Weighted Anderson clusters for the spin-(½, 1) Heisenberg chain

Each cell n ∈ ℤ has spins aₙ and bₙ of lengths ½ and 1 (ħ = 1), and

H = Σₙ [aₙ·bₙ + bₙ·aₙ₊₁].

Bound the ground-state energy per cell, e, by sharing each coupling among its copies in a finite cluster, equally and then optimally.

Gaps and percentage ranges come from the printed, rounded bounds, and the ranges are rounded outwards (lower ends down, upper ends up).

If the translates of K add up to H, then e is at least K's lowest level. All bounds are verified and rounded outwards. On the consecutive sites b₁, a₂, b₂, equal shares give

K = a₂·b₂ + b₁·a₂.

For total spin 3/2, with b₁ + a₂ of length ½ or 3/2, the matrix is [[−7/6, √5/3], [√5/3, 1/6]]. The sectors of K begin at −1 for total spin ½ (2 multiplets), −1.5 for 3/2 (2) and 1 for 5/2 (1). So e ≥ −1.5.

On the consecutive sites b₁, a₂, b₂, a₃, b₃ (written b₁…b₃), equal shares give

K = (1/2) (a₂·b₂ + a₃·b₃ + b₁·a₂ + b₂·a₃).

The sectors of K begin at −1.175 for total spin 0 (4 multiplets), −1.344 for 1 (9), −1.4783 for 2 (8), −0.390 for 3 (4) and 1 for 4 (1). The lowest is a root of 32λ⁴ + 16λ³ − 42λ² + 7λ + 1. So e ≥ −1.479.

The lowest multiplet has ⟨a₂·b₂⟩ = −0.70 and ⟨a₃·b₃⟩ = −0.78; ⟨b₁·a₂⟩ = −0.78 and ⟨b₂·a₃⟩ = −0.70. To first order, moving part of a positive coupling to a copy with a higher mean raises the level. Optimizing and rounding gives

K = 0.54 a₂·b₂ + 0.46 a₃·b₃ + 0.46 b₁·a₂ + 0.54 b₂·a₃.

The sectors of K begin at −1.214 for total spin 0, −1.350 for 1, −1.4763 for 2, −0.420 for 3 and 1 for 4. So e ≥ −1.477.

Matrix-product states of bond dimension χ give e ≤ −1.447 (χ = 2), −1.4539 (χ = 4) and −1.4540 (χ = 8 to 48). For 10 of the 17 clusters tried, picked by their results, the table has the lower bound with equal shares, that level's total spin, and the bound with optimized shares. A gap is the distance to −1.4540 as a fraction of |e| ≈ 1.4540.

cluster | spins | states | equal shares | total spin | gap | optimized | gap | time
b₁a₂b₂ | 3 | 18 | −1.5 | 3/2 | 3.2% | −1.5 | 3.2% | 0.01 s
a₁…b₂ | 4 | 36 | −1.624 | 1 | 12% | −1.5 | 3.2% | 0.02 s
b₁…b₃ | 5 | 108 | −1.479 | 2 | 1.7% | −1.477 | 1.6% | 0.02 s
a₁…b₃ | 6 | 216 | −1.559 | 3/2 | 7.2% | −1.476 | 1.5% | 0.07 s
b₁…b₄ | 7 | 648 | −1.471 | 5/2 | 1.2% | −1.467 | 0.89% | 0.1 s
a₁…b₄ | 8 | 1296 | −1.529 | 2 | 5.2% | −1.467 | 0.89% | 0.3 s
a₁…a₅ | 9 | 2592 | −1.568 | 3/2 | 7.8% | −1.466 | 0.83% | 0.3 s
b₁…b₅ | 9 | 3888 | −1.467 | 3 | 0.89% | −1.4620 | 0.55% | 0.4 s
a₁…b₅ | 10 | 7776 | −1.512 | 5/2 | 4.0% | −1.4617 | 0.53% | 1 s
a₁…a₆ | 11 | 15552 | −1.545 | 2 | 6.3% | −1.4614 | 0.51% | 3 s

So −1.4614 ≤ e ≤ −1.4540. The lower bound comes from the row a₁…a₆, by a separate certificate that is not printed. The cluster a₁…a₅, which cuts b₀·a₁ on the left and a₅·b₅ on the right, leaves an optimized gap of 0.0120, which is 1.5 times the 0.0080 of b₁…b₅, which cuts a₁·b₁ on the left and b₅·a₆ on the right. On a₁…a₅ optimizing gains 0.102. With the rest kept equal, reweighting aₙ·bₙ alone recovers 40% of the unrounded gain; bₙ·aₙ₊₁ alone, 40% (separate gains need not add up).

On a₁…a₆, the rounded shares below, listed from left to right, prove e ≥ −1.4618. This cluster's −1.4614 in the table above uses the shares before rounding. At the optimum, some state of the lowest level gives all copies of a term one mean. The means are uncertified.

term | copies' means at equal shares | new shares | common mean at the optimum | trial state
aₙ·bₙ | −0.98, −0.70, −0.72, −0.73, −0.73 | 0.01, 0.15, 0.36, 0.35, 0.13 | −0.731 | −0.727
bₙ·aₙ₊₁ | −0.73, −0.73, −0.72, −0.70, −0.98 | 0.12, 0.35, 0.37, 0.15, 0.01 | −0.731 | −0.727

The classical energy is −1, so fluctuations deepen it by 45.4 to 46.2%. Linear spin-wave theory gives −1.4365, above [−1.4614, −1.4540].

With coupling J on bₙ·aₙ₊₁, the cluster b₁…b₃ has these rounded best shares. The upper bounds use χ ≤ 16.

J | equal-share bound | shares of aₙ·bₙ | bₙ·aₙ₊₁ | e ≥ | e ≤
0.25 | −1.0582 | 0.3, 0.7 | 0.05, 0.2 | −1.0561 | −1.0506
0.5 | −1.163 | 0.38, 0.62 | 0.16, 0.34 | −1.160 | −1.147
1.5 | −1.881 | 0.6, 0.4 | 0.8, 0.7 | −1.878 | −1.852
2 | −2.325 | 0.7, 0.3 | 1.25, 0.75 | −2.320 | −2.294